The one-dimensional soft-Coulomb model of O⁶⁺

Two electrons on a continuous line repel by w(r) = 1/√(r² + 1), in atomic units. A nucleus of charge 8 attracts each with v(x) = −8/√(x² + 1). E is the lowest singlet, and E′ the lowest triplet.

Bounds, including those on v, orbital energies and Onsager's cost, are rounded outwards (lower ones down, upper ones up). Gaps and the percentage recovered come from the printed numbers.

Cutting the line at ±5 with Neumann conditions can only lower E, and v ≥ −1.569 outside. With one or two electrons out there, their repulsion dropped and the rest bounded as below, the energy is at least −6.811 − 1.569 = −8.380 or −2 × 1.569 = −3.138. So a lower bound for |x| < 5 holds on the whole line, up to −8.380.

At the nucleus, v(0) = −8. Inside the cuts, orbitals 1 to 3 have energies of at least −6.811, −4.849, −3.560. Dropping w gives E ≥ −2 × 6.811 = −13.622.

Onsager: w is positive definite, so the two electrons with countercharge 1.8 at 0 have energy ≥ 0, self-terms included. In place of their repulsion, v becomes −6.2/√(x² + 1), at a cost of ½(2 + 1.8²)w(0) ≤ 2.620. The new levels inside the cuts give E ≥ −2 × 5.175 − 2.620 = −12.970, recovering 76% of w's effect (about 0.856).

A preliminary trial state gives E ≤ −12.76. Bazley's inequality w ≥ P[P(w + c)⁻¹P]⁻¹P − c holds for any projection P and shift c > 0. If P keeps the orbital products with energy under the cutoff −12.76 + c, all others stay at or above −12.76, and a finite matrix gives the bound. For the orbitals (1,1) alone, ⟨w⟩ ≈ 0.861 would become 1/0.54065 − 1 ≈ 0.850 at c = 1. The cutoff −11.76 keeps one singlet and gives −12.773. The final trial state's main configurations in the first eight orbitals have these uncertified weights.
orbitals | energy | in that matrix's lowest state | in the final trial state
(1,1) | −2 × 6.811 = −13.622 | 1.0000 | 0.9986
(1,3) | −6.811 − 3.560 = −10.371 | left out | 0.0008
(2,2) | −2 × 4.849 = −9.698 | left out | 0.0005
all others | – | under 0.0005 | 0.0001

Rayleigh–Ritz with walls at ±5 gives upper bounds, and gaps are relative to w's effect, 0.856.
c | cutoff | Neumann states | lower | upper | gap | time
1 | −11.76 | 1 | −12.773 | −12.761 | 1.4% | 30 ms
3 | −9.76 | 3 | −12.7667 | −12.7636 | 0.36% | 40 ms
7 | −5.76 | 19 | −12.76619 | −12.76603 | 0.019% | 40 ms
15 | 2.24 | 89 | −12.7661530 | −12.7661469 | 0.00071% | 70 ms
At the fixed cutoff −5.76, c = 0.35 gives −12.767188, c = 3.5 gives −12.766307, c = 7 gives −12.766185 and c = 7.7 gives only the omitted states' −5.76 − 7.7 = −13.46. Altogether −12.7661530 ≤ E ≤ −12.7661469.

The same method encloses the other state.
state | bound without w (inside the cuts) | main orbitals and weight | lower | upper | minus E
lowest triplet | −11.660 | (1,2), over 99% | −11.0071360 | −11.0071339 | [1.7590109, 1.7590191]

Heavier nuclei give:
nuclear charge | E | E′ − E
9 | [−14.59211, −14.59210] | [1.92643, 1.92645]
10 | [−16.42780, −16.42779] | [2.08522, 2.08524]
12 | [−20.12282, −20.12281] | [2.38148, 2.38150]